Grand potential of free fermions on the maple-leaf lattice with two types of bond at T = 1/2

The infinite maple-leaf lattice has sites A to F in each cell (r₁,r₂). With a bare letter meaning cell 0, the bonds of type 1 are the translates of A–B, A–C, A–D, A–E(0,−1), B–C, B–D(−1,0), B–F(0,−1), C–E(−1,0), C–F, D–E, D–F and E–F; those of type 2 are the translates of A–F(0,−1), B–E(−1,0) and C–D. Spinless fermions hop with the one-particle matrix h, whose elements are −3 on type 1 and −1 on type 2, with site energies 1 on A and −1 on B, C, D, E, F measured from the chemical potential. With Boltzmann's constant 1, bound W = −1/3 − T ln 2 − Ω, where Ω is the grand potential per site.

Bounds are rounded outwards (lower ones down, upper ones up), and the gaps between them come from the printed numbers.

Over h's eigenvalues ε, Ω = ⟨ε⟩/2 − T⟨ln 2cosh(ε/2T)⟩. So W is the mean of g(x) = (1/2) ln cosh(√x) over the spectrum of x = h². As a sum of T ln(1 + x/ν²) over Matsubara frequencies ν, g has derivatives of alternating sign. The largest absolute row sum of h is 14, so x ≤ 196.

Summing the squares in a row of hᵏ gives the diagonal of h²ᵏ.
At A, h²: 4×3² + 2×1² = 38; h⁴: 38² + 2×18² + 4×12² + 4×9² + 4×3² = 3028.
At B and C, h²: 4×3² + 2×1² = 38; h⁴: 38² + 20² + 2×18² + 3×12² + 6×9² + 2×3² = 3428.
At D and E, h²: 4×3² + 2×1² = 38; h⁴: 38² + 20² + 3×18² + 2×12² + 5×9² + 3×3² = 3536.
At F, h²: 4×3² + 2×1² = 38; h⁴: 38² + 4×18² + 2×12² + 6×9² + 2×3² = 3532.

For k = 0, 1, …, the moments mₖ = ⟨xᵏ⟩ begin 1, 38, 10244/3, 412278, 171745760/3, 8552716648. The means of (196 − x)xᵏ begin 158, 12100/3, 770990/3, 70673704/3, 8004019016/3.

A Gauss, Radau or Lobatto rule replaces the spectrum by a few weighted nodes with the same moments up to order K, fixing none, one or both ends of x's range as nodes. The others are the roots of a polynomial that is orthogonal under the weight which vanishes at those ends. The rule integrates a Hermite interpolant of g, whose remainder has one sign, so rules with a node at 0 give lower bounds and the others upper bounds.
K = 1: Lobatto gives (79/98) g(0) + (19/98) g(196), so W ≥ 1.289.
   Gauss gives g(38), so W ≤ 2.736.
K = 2: Radau gives 0.5771 g(0) + 0.4229 g(5122/57), so W ≥ 1.857.
   Radau gives 0.9268353 g(6050/237) + 0.0731647 g(196) ≈ 2.020205 + 0.486796, so W ≤ 2.508.
K = 3: Lobatto gives 0.4832 g(0) + 0.47852 g(7009/110) + 0.03831 g(196) ≈ 0 + 1.7440 + 0.2549, so W ≥ 1.998.
   Gauss, from the roots of 8868x² − 1271343x + 18029770, gives 0.80222 g(15.958) + 0.1978 g(127.4) ≈ 1.3244 + 1.0477, so W ≤ 2.373.
K = 4: Radau, from the roots of x² − 191.60x + 6367.4, gives 0.3928 g(0) + 0.4938 g(42.79) + 0.1134 g(148.8) ≈ 0 + 1.444 + 0.652, so W ≥ 2.096.
   Radau, from the roots of x² − 110.347x + 1190.32, gives 0.725440 g(12.118) + 0.251655 g(98.229) + 0.0229050 g(196) ≈ 1.012 + 1.160 + 0.152, so W ≤ 2.324.

Gaps are relative to the last row's midpoint, W ≈ 2.20, and some odd K are skipped.
K | W ≥ | W ≤ | gap/W
5 | 2.127 | 2.277 | 6.8%
6 | 2.151 | 2.255 | 4.7%
7 | 2.162 | 2.234 | 3.3%
8 | 2.174 | 2.226 | 2.4%
10 | 2.184 | 2.212 | 1.3%
12 | 2.191 | 2.206 | 0.68%
14 | 2.1955 | 2.2032 | 0.35%
16 | 2.1971 | 2.2015 | 0.20%
18 | 2.1980 | 2.2005 | 0.11%
20 | 2.1984 | 2.1999 | 0.068%
These rules and 20 exact moments took 0.4 s. The high-temperature series begins 19/2 − 2561/18 + 68713/15 − 36495974/189 ≈ −188652, with growing terms. Over a range of T, K = 8 gives:
T | W ≥ | W ≤
2 | 1.50963 | 1.50996
1 | 1.927 | 1.938
1/2 | 2.174 | 2.226
1/4 | 2.300 | 2.394
1/8 | 2.363 | 2.480

The derivatives of ½√x tanh(√x/2T) and of √x alternate too. At K = 20, the first gives the energy −2.8253 ≤ ⟨H − μN⟩ ≤ −2.8180 per site, hence for the entropy s = (⟨H − μN⟩ − Ω)/T, 0.106 ≤ s ≤ 0.124. The second gives −2.861 ≤ Ω ≤ −2.828 at T = 0.